Order of two Bloch levels at Γ in a tetragonal lattice with space group P4₂/nmc

A particle in the infinite continuum has H = −∇² + V, with

V = 0.4 C₁ − 0.3 C₂ + 0.3 C₃
C₁ = sin x sin z − sin y sin z
C₂ = cos 2x + cos 2y
C₃ = cos 2x cos z − cos 2y cos z

The coordinates are the phases bᵢ·r of the cell's reciprocal basis, so ∇² = ∂x² + ∂y² + 1.5∂z², with energies in units of ħ²b₁²/2m. Reciprocal vectors G = (h, j, l) have integer entries, and |G|² = h² + j² + 1.5l².

At Bloch vector k = (0, 0, 0), sector A is odd under (x, y, z) → (−x + π, y, z), (x + π, y + π, −z) and (x + π, −y, −z). Sector B is even under (−x + π, y, z), and odd under (−y + π, −x + π, z + π) and (x + π, y + π, −z). Bound their lowest levels, E_A and E_B, and Δ = E_B − E_A.

Bounds are rounded outwards (lower ones down, upper ones up), and each term in a sum's upper bound is rounded up. Percentages, and bounds on Δ for this V, come from the printed numbers.

Term by term V ≥ −(0.4×2 + 0.3×2 + 0.3×2) = −2, and subdividing the cell proves V ≥ v = −0.734.

Sector A has symmetrized waves of kinetic energy 1, 2.5, 3.5, …, of which eight are needed.

function | kinetic energy t | mean square
f₁ = cos x | 1 | 1/2
f₂ = cos x cos z | 2.5 | 1/4
f₃ = cos x sin y sin z | 3.5 | 1/8
f₄ = cos x cos 2y | 5 | 1/4
f₅ = sin 2x sin z | 5.5 | 1/4
f₆ = cos x cos 2y cos z | 6.5 | 1/8
f₇ = cos 3x | 9 | 1/2
f₈ = cos 3x cos z | 10.5 | 1/4

C₁f₁ = −f₃ + (1/2) f₅
C₂f₁ = (1/2) f₁ + f₄ + (1/2) f₇
C₃f₁ = (1/2) f₂ − f₆ + (1/2) f₈
Vf₁ = −0.15 f₁ + 0.15 f₂ − 0.4 f₃ − 0.3 f₄ + 0.2 f₅ − 0.3 f₆ − 0.15 f₇ + 0.15 f₈

So f₁ has energy θ = 1 − 0.15 = 0.85, and squared couplings (after normalization) w₂ = 0.15²/2 = 0.01125, w₃ = 0.4²/4 = 0.04, w₄ = 0.3²/2 = 0.045, w₅ = 0.2²/2 = 0.02, w₆ = 0.3²/4 = 0.0225, w₇ = 0.15² = 0.0225 and w₈ = 0.15²/2 = 0.01125. W = V − v is nonnegative with mean 0.584 in f₁, so Cauchy–Schwarz gives W ≥ |Wf₁⟩⟨Wf₁|/⟨f₁, Wf₁⟩ (Aronszajn). This rank-one term lifts the lowest level of −∇² + v from 0.266 to at least E, for any E between that and the next level, 1.766, at which Σ w/(t + v − E) ≤ 0.584²/(E − 0.266) − 0.584. At E = 0.796 the left side is 0.01125/0.97 + 0.04/1.97 + 0.045/3.47 + 0.02/3.97 + 0.0225/4.97 + 0.0225/7.47 + 0.01125/8.97 ≤ 0.0116 + 0.0204 + 0.0130 + 0.0051 + 0.0046 + 0.0031 + 0.0013 = 0.0591 and the right is at least 0.0595, so E_A ≥ 0.796. V averages 0 in f₃, so f₁ + u f₃ has energy (0.85 − 0.2 u + 0.875 u²)/(1 + 0.25 u²), and u = 0.15 gives E_A ≤ 0.835.

Sector B starts at t = 1, 1.5, 2.5, …, of which nine are needed.

function | t | mean square
g₁ = sin x − sin y | 1 | 1
g₂ = sin z | 1.5 | 1/2
g₃ = sin x cos z + sin y cos z | 2.5 | 1/2
g₄ = sin x sin y sin z | 3.5 | 1/8
g₅ = cos 2x sin y − sin x cos 2y | 5 | 1/2
g₆ = cos 2x sin z + cos 2y sin z | 5.5 | 1/2
g₇ = cos 2x sin y cos z + sin x cos 2y cos z | 6.5 | 1/4
g₈ = sin 3x − sin 3y | 9 | 1
g₉ = sin 3x cos z + sin 3y cos z | 10.5 | 1/2

C₁g₁ = g₂ − 2 g₄ − (1/2) g₆
C₂g₁ = −(1/2) g₁ − g₅ + (1/2) g₈
C₃g₁ = −(1/2) g₃ − g₇ + (1/2) g₉
Vg₁ = 0.15 g₁ + 0.4 g₂ − 0.15 g₃ − 0.8 g₄ + 0.3 g₅ − 0.2 g₆ − 0.3 g₇ − 0.15 g₈ + 0.15 g₉

Here θ = 1 + 0.15 = 1.15, and w₂ = 0.4²/2 = 0.08, w₃ = 0.15²/2 = 0.01125, w₄ = 0.8²/8 = 0.08, w₅ = 0.3²/2 = 0.045, w₆ = 0.2²/2 = 0.02, w₇ = 0.3²/4 = 0.0225, w₈ = 0.15² = 0.0225 and w₉ = 0.15²/2 = 0.01125. Now W has mean 0.884, and E = 0.67 lies between 0.266 and 0.766. The sum is 0.08/0.096 + 0.01125/1.096 + 0.08/2.096 + 0.045/3.596 + 0.02/4.096 + 0.0225/5.096 + 0.0225/7.596 + 0.01125/9.096 ≤ 0.834 + 0.011 + 0.039 + 0.013 + 0.005 + 0.005 + 0.003 + 0.002 = 0.912, against 0.884²/0.404 − 0.884 ≥ 1.05, so E_B ≥ 0.67. V averages 0 in g₂, so g₁ + u g₂ has energy (1.15 + 0.4 u + 0.75 u²)/(1 + 0.5 u²), and u = −0.79 gives E_B ≤ 1.00.

So far −0.165 ≤ Δ ≤ 0.204, which leaves the order open. Now let P project on a sector's n functions of least kinetic energy, listed above or not. Ritz's upper bound ignores the rest. Schur's lower bound keeps the couplings to them, but lowers V to −0.734 among them. Aronszajn's lowers W = V + 0.734 ≥ 0 to WP(PWP)⁻¹PW, and also bounds the second level, which Temple's inequality needs.

sector | n | Ritz (upper) | Schur | Aronszajn | Temple | (upper − best lower)/splitting | time
A | 1 | 0.850 | 0.791 | 0.796 | 0.666 | 38% | 4 ms
A | 3 | 0.828 | 0.803 | 0.804 | 0.751 | 17% | 4 ms
A | 8 | 0.8113 | 0.8065 | 0.8066 | 0.7863 | 3.3% | 4 ms
A | 18 | 0.806943 | 0.806909 | 0.806909 | 0.806612 | 0.024% | 6 ms
A | 42 | 0.8069129 | 0.8069107 | 0.8069107 | 0.8068814 | 0.0016% | 10 ms
B | 1 | 1.15 | 0.59 | 0.67 | −2.66 | 339% | 4 ms
B | 3 | 0.988 | 0.932 | 0.936 | 0.728 | 37% | 5 ms
B | 7 | 0.9539 | 0.9480 | 0.9481 | 0.8915 | 4.1% | 5 ms
B | 16 | 0.948681 | 0.948650 | 0.948650 | 0.947990 | 0.022% | 6 ms
B | 37 | 0.94865253 | 0.94865212 | 0.94865212 | 0.94863698 | 0.00029% | 8 ms

Hence 0.14173922 ≤ Δ ≤ 0.14174183, and A is lower. Among all the levels at this k (uncertified), E_A is shared by bands 2 and 3 and E_B is band 4.

First-order perturbation theory gives Δ = 0.3. Second order gives 0.85 − 0.01125/1.5 − 0.04/2.5 − 0.045/4 − 0.02/4.5 − 0.0225/5.5 − 0.0225/8 − 0.01125/9.5 ≈ 0.8027 for A, which is provably too low, by about 3.0% of |Δ|. For B it gives 1.15 − 0.08/0.5 − 0.01125/1.5 − 0.08/2.5 − 0.045/4 − 0.02/4.5 − 0.0225/5.5 − 0.0225/8 − 0.01125/9.5 ≈ 0.9267, which is provably too low, by about 15% of |Δ|.

By Hellmann–Feynman, ⟨C⟩ is a level's slope in that term's amplitude. The means in the converged states are uncertified, and the last column is proved.

term | mean in f₁ | in state A | in g₁ | in state B | Δ without the term
C₁ | 0 | −0.09 | 0 | −0.68 | [0.296, 0.297]
C₂ | 1/2 | 0.58 | −1/2 | −0.32 | [−0.136, −0.135]
C₃ | 0 | −0.07 | 0 | −0.07 | [0.141, 0.142]

Removing C₂ reverses the order.